Free energy of the spin-½ Kitaev–Heisenberg model on the honeycomb lattice at T = 12

The infinite honeycomb lattice has sites A and B in each cell (x,y). With a bare letter meaning cell 0, the bonds of type 1 are the translates of A–B; those of type 2 are the translates of A–B(−1,0); those of type 3 are the translates of A–B(0,−1). Each site has Pauli matrices X, Y, Z, and H is the sum of 5 XᵢXⱼ + YᵢYⱼ + ZᵢZⱼ over bonds of type 1, XᵢXⱼ + 5 YᵢYⱼ + ZᵢZⱼ over bonds of type 2 and XᵢXⱼ + YᵢYⱼ + 5 ZᵢZⱼ over bonds of type 3. Bound f = −T ln tr e^(−H/T) per site.

Bounds are rounded outwards (lower ones down, upper ones up). Gaps and their scale Δ come from the printed numbers, and Δ is rounded up.

Cover the lattice with copies of a tile of N sites. The product of their Gibbs states gives Nf ≤ −T ln tr e^(−H_tile/T) + ⟨cut bonds⟩ (Gibbs–Bogoliubov). For a lower bound, put bonds related by H's symmetries in one class, and divide each coupling in the tile by the share of its class that the tiles keep. H is then the mean of that tiling's symmetric images, and as f is concave in H, Nf is at least the scaled tile's free energy.

The tile 1 = A, 2 = B has these levels.
even number of ↓: on ↑↑, ↓↓, [1, 4; 4, 1] gives −3, 5
odd number of ↓: on ↑↓, ↓↑, [−1, 6; 6, −1] gives −7, 5
The trace is e^(7/12) + e^(1/4) + 2e^(−5/12) ≈ 4.3945, and the cut bonds average zero, so f ≤ −8.8821. Scaling 1–2 by 3 makes the trace e^(7/4) + e^(3/4) + 2e^(−5/4) ≈ 8.4446, so f ≥ −12.8012.

The tile 1 = B(0,−1), 2 = A, 3 = B, 4 = A(0,1), repeated by (1,0) and (0,2), has these levels.
even number of ↓: the characteristic polynomial has the factor E⁴ − 270E² + 360E + 13941, and the levels are −15.295, −1 − 2√34, 1 − 2√29, −7.214, −1 + 2√34, 10.678, 1 + 2√29, 11.831
odd number of ↓: −5 − 2√2, −1 − 2√10, 1 − 2√5, −5 + 2√2, 3, −1 + 2√10, 1 + 2√5, 7
With them unrounded, the trace is e^(1.27) + e^(1.06) + e^(0.81) + e^(0.65) + e^(0.61) + … ≈ 21.009, so f ≤ −9.1348. Scaling 1–2, 2–3, 3–4 by 2 makes the trace e^(2.55) + e^(2.11) + e^(1.63) + e^(1.30) + e^(1.22) + … ≈ 42.117, so f ≥ −11.2214.

These are the bounds from the most compact tiles found, with times that leave out that search.
N | bonds kept | f ≥ | f ≤ | time
2 | 1 of 3 | −12.8012 | −8.8821 | <0.01 s
4 | 3 of 6 | −11.2214 | −9.1348 | <0.01 s
6 | 6 of 9 | −10.5705 | −9.3892 | 0.01 s
10 | 11 of 15 | −10.3674 | −9.4817 | 0.5 s

Now order the sites by y, then x, then letter. Give each a shield, a few earlier sites, and let h be its bonds to earlier sites. By strong subadditivity, f is at least the mean over sites of ⟨h⟩ − T[S(site and shield) − S(shield)]. Each term alone is at least −T ln λmax(R), where R is e^(−h/T) traced over the site.
A has the earlier neighbours B(−1,0), B(0,−1), and R has eigenvalues 2.214, 2.421 (×2), 2.552. Its shield then grows by B(1,−1), B(2,−1), B(3,−1).
B has the earlier neighbour A, and R = 2.197. Its shield then grows by B(1,−1), B(−1,0), B(2,−1), B(3,−1).
So −6 ln(2.552 × 2.197) gives f ≥ −10.35. The Markov entropy decomposition instead minimizes that mean over density matrices that agree wherever their images under H's symmetries overlap, with shields grown to k sites. Its gap to the best tiling's f ≤ −9.4817 is given relative to Δ = 1.64, the most that the best lower bound lets f lie below −T ln 2.
k | unknown averages | f ≥ | gap/Δ | time
1 | 4 | −10.0291 | 33% | 0.05 s
2 | 6 | −9.9811 | 30% | 0.04 s
3 | 29 | −9.9520 | 29% | 0.07 s
4 | 184 | −9.9515 | 29% | 0.3 s
5 | 865 | −9.9515 | 29% | 3 s

These are some uncertified averages in the density matrices that attain those bounds, with a dash where none of them holds the sites.
average | k = 1 | k = 2 | k = 5
⟨XX⟩ on A, B | −0.384 | −0.385 | −0.372
⟨YY⟩ on A, B | −0.148 | −0.115 | −0.110
⟨XX⟩ on B(−1,0), B(0,−1) | 0.119 | 0.035 | 0.009
⟨XX⟩ on A, B(1,−1) | – | −0.085 | −0.006

For comparison, the high-temperature series −T ln 2 − (81/4)T⁻¹ − (15/2)T⁻² + (3339/8)T⁻³ is no bound. It is set beside the bounds on f here.
T | k = 4 ≥ | tiles ≤ | series
48 | −33.695 | −33.580 | −33.692
24 | −17.479 | −17.248 | −17.462
12 | −9.952 | −9.481 | −9.816
6 | −7.053 | −6.133 | −5.810
3 | −6.384 | −4.902 | 5.796